Spectral gap of a quantum graph with eleven vertices and 14 wires

The wires are AG, AI, CD, DE, EG, FH, HK of length 1; AB, BC, BE, CH, DF, DG, FJ of length 2. The Hamiltonian is −d²/dx², with ψ continuous and outgoing slopes that add up to zero at each vertex, so λ₁ = 0. Bound the gap λ₂. Does deleting a wire raise it or lower it?

Bounds are rounded outwards (lower ones down, upper ones up). Percentages and ratios come from the printed bounds.

Cutting AI, FJ or HK disconnects the graph, so rearrangement compares it only with an interval of the same length 21 (Nicaise): λ₂ ≥ π²/441 ≥ 0.0223.

From above, take ψ linear on each wire, with A = −7, B = −5, C = 0, D = −1, E = −4, F = 8, G = −5, H = 8, I = −8, J = 12, K = 8.

wire | ℓ | ∫ψ′² | ∫ψ | ∫ψ²
AB | 2 | 2 | −12 | 218/3
AG | 1 | 4 | −6 | 109/3
AI | 1 | 1 | −15/2 | 169/3
BC | 2 | 25/2 | −5 | 50/3
BE | 2 | 1/2 | −9 | 122/3
CD | 1 | 1 | −1/2 | 1/3
CH | 2 | 32 | 8 | 128/3
DE | 1 | 9 | −5/2 | 7
DF | 2 | 81/2 | 7 | 38
DG | 2 | 8 | −6 | 62/3
EG | 1 | 1 | −9/2 | 61/3
FH | 1 | 0 | 8 | 64
FJ | 2 | 8 | 20 | 608/3
HK | 1 | 0 | 8 | 64
all | 21 | 239/2 | −2 | 2047/3

With its mean removed, λ₂ ≤ (239/2)/(2047/3 − (−2)²/21) = 1673/9550 ≤ 0.1752.

On all such functions, ∫ψ′² − 0.15∫ψ² has the diagonal (2.3, 1.2, 1.75, 2.7, 2.3, 1.75, 2.3, 2.3, 0.95, 0.4, 0.95) and the off-diagonals −1.025 for ℓ = 1 and −0.55 for ℓ = 2. Of its pivots 2.30, 1.07, 1.47, 1.98, 1.21, 1.50, −0.719, 2.66, 0.906, 0.180, 0.179, one is negative, so these functions' gap exceeds 0.15. The rest of a general ψ vanishes at the vertices, adds its energy without a cross term, and costs at least π²/4. By Cauchy–Schwarz, 1/λ₂ ≤ 1/0.15 + 4/π², so λ₂ ≥ 0.1414. Dividing the wires into equal elements, the same two arguments give:

length | nodes | lower | upper | width/upper | time
1 | 18 | 0.1654 | 0.1684 | 1.8% | 1 ms
1/2 | 39 | 0.16588 | 0.16659 | 0.43% | 2 ms
1/4 | 81 | 0.16597 | 0.16616 | 0.11% | 4 ms
1/8 | 165 | 0.166001 | 0.166046 | 0.027% | 20 ms

On a wire of length ℓ, a solution of energy k² is fixed by its end values, which allows an exact count. The number of levels below k² is Σ⌊kℓ/π⌋ plus the number of negative Gaussian pivots of the vertex matrix with diagonal Σ cot kℓ and off-diagonals −1/sin kℓ.

Here every kℓ is below π, so only the pivots count.

k | pivots, A to K | count
0.40744 | 5.58, 2.49, 3.44, 4.67, 2.62, 3.48, −3.47, 5.45, 1.88, 0.338, 5.3×10⁻⁵ | 1
0.40745 | 5.58, 2.49, 3.44, 4.67, 2.62, 3.48, −3.47, 5.45, 1.88, 0.338, −0.00017 | 2

The count alone gives 0.1660073 ≤ λ₂ ≤ 0.1660156, and its lower bound is 7.4 times the first one.

Deleting a wire removes both a connection and some length. The same count is repeated for each wire that lies on a loop.

deleted | trial ψ at its vertices | new λ₂ ≥ | new λ₂ ≤ | change of midpoint
DF | −1, 8 | 0.089659 | 0.089660 | −46%
CH | 0, 8 | 0.10728 | 0.10729 | −35%
BC | −5, 0 | 0.12966 | 0.12967 | −22%
DG | −1, −5 | 0.14996 | 0.14997 | −9.7%
DE | −1, −4 | 0.13308 | 0.13309 | −20%
AB | −7, −5 | 0.17825 | 0.17827 | +7.4%
AG | −7, −5 | 0.13967 | 0.13968 | −16%
BE | −5, −4 | 0.17449 | 0.17451 | +5.1%
CD | 0, −1 | 0.15896 | 0.15898 | −4.2%
EG | −4, −5 | 0.16385 | 0.16386 | −1.3%
FH | 8, 8 | 0.14763 | 0.14764 | −11%

Among these, the largest rise is 7.4%, for AB, and the largest fall is 46%, for DF.